The saturation field of the spin-1 Heisenberg chain with four-spin exchange

Each site n ∈ ℤ has a spin Sₙ of length 1 (ħ = 1), and

H = H₀ − h Sᶻ_total, with H₀ = Σₙ [Sₙ·Sₙ₊₁ − 0.1 (Sₙ·Sₙ₊₁)(Sₙ₊₂·Sₙ₊₃)].

Bracket h_sat, the least h at which the polarized state is a ground state.

Bounds and percentage ranges are rounded outwards (lower ends down, upper ends up). Excesses come from the printed numbers.

The polarized state has ⟨H₀⟩ = 1 − 0.1 × 1 = 0.9 per site. A magnon (one spin lowered by a step) of momentum k costs h + T(k), with T(k) = −1.6 + 1.6 cos k.

With u = cos k, h + T = h + 1.6u − 1.6. This is h at k = 0 and h − 3.2 at k = π. Over all k, the largest root in h occurs at k = π. Below it a magnon lowers the energy, so h_sat ≥ h₁ = 3.2, where h + T = 1.6(u + 1).

N magnons that change H₀ by E prove h_sat ≥ −E/N. A site named twice is lowered twice. On Bloch sums of the magnon pairs S₁S₃, S₁S₄, S₁S₅ and S₁S₆ with momentum 0, H₀ changes by [[−3.6, 1.8, 0, 0], [1.8, −3.3, 1.6, 0], [0, 1.6, −3.2, 1.6], [0, 0, 1.6, −3.2]], with lowest level at most −6.0030, so h_sat ≥ 3.0015, not yet above h₁. Each row below limits the span from the first magnon to the last, in sites, which cramps the larger N.

N | greatest span | states | momentum | mean span | h_sat ≥ | above h₁?
2 | 48 | 49 | 0 | 3.9 | 3.2339 | yes
3 | 24 | 324 | π | 7.1 | 3.2500 | yes
4 | 12 | 430 | 0 | 8.1 | 3.2436 | yes
5 | 8 | 378 | π | 6.6 | 3.0585 | no
6 | 6 | 216 | 0 | 5.4 | 2.6429 | no

The three magnons favour S₁S₃S₆ (5.9%), S₁S₄S₆ (5.9%) and S₁S₄S₇ (5.7%), with the rest spread over other configurations. A matrix-product state of bond dimension 16 has ⟨H₀⟩ ≤ −0.17438 and ⟨Sᶻ⟩ ≥ 0.67337 per site, which gives h_sat ≥ (0.9 + 0.17438)/(1 − 0.67337) ≥ 3.2892.

From above, H is the sum of the translates of

K = (1/3) (S₁·S₂ + S₂·S₃ + S₃·S₄) − (1/10) (S₁·S₂)(S₃·S₄) − h[(1/4) (Sᶻ₁ + Sᶻ₂ + Sᶻ₃ + Sᶻ₄)],

whose polarized state lies below all its states with 1, 2, 3 and 4 magnons beyond h ≈ 3.8942, 3.641, 3.279 and 2.792 respectively (no larger number needs more than the highest of these), so h_sat ≤ 3.895. Longer runs of sites, and added terms that cancel between translates, give these upper bounds:

cluster | equal shares | best terms added | excess over 3.2892 | time
S₁…S₄ | 3.895 | 3.366 | 2.3% | 0.07 s
S₁…S₅ | 3.713 | 3.366 | 2.3% | 0.2 s

So 3.2892 ≤ h_sat ≤ 3.366, which exceeds h₁ by 2.7 to 5.2%. The lower bound comes from the matrix-product state, and the upper from the row S₁…S₄, by separate certificates that are not printed.

With coupling g on (Sₙ·Sₙ₊₁)(Sₙ₊₂·Sₙ₊₃), and 2, 3 and 4 magnons kept within spans of only 32, 16 and 10 sites, which can understate or hide their binding:

g | h₁ | reached at | from 2 to 4 magnons | best upper bound on S₁…S₅
−0.05 | 3.6 | k = π | not needed | 3.6001
−0.15 | 2.8 | k = π | 3.0398 (N = 4) | 3.2384
−0.2 | 2.4 | k = π | 2.8821 (N = 4) | 3.1655
−0.3 | 1.6 | k = π | 2.6199 (N = 4) | 3.1448
−0.4 | 0.8 | k = π | 2.3996 (N = 4) | 3.2361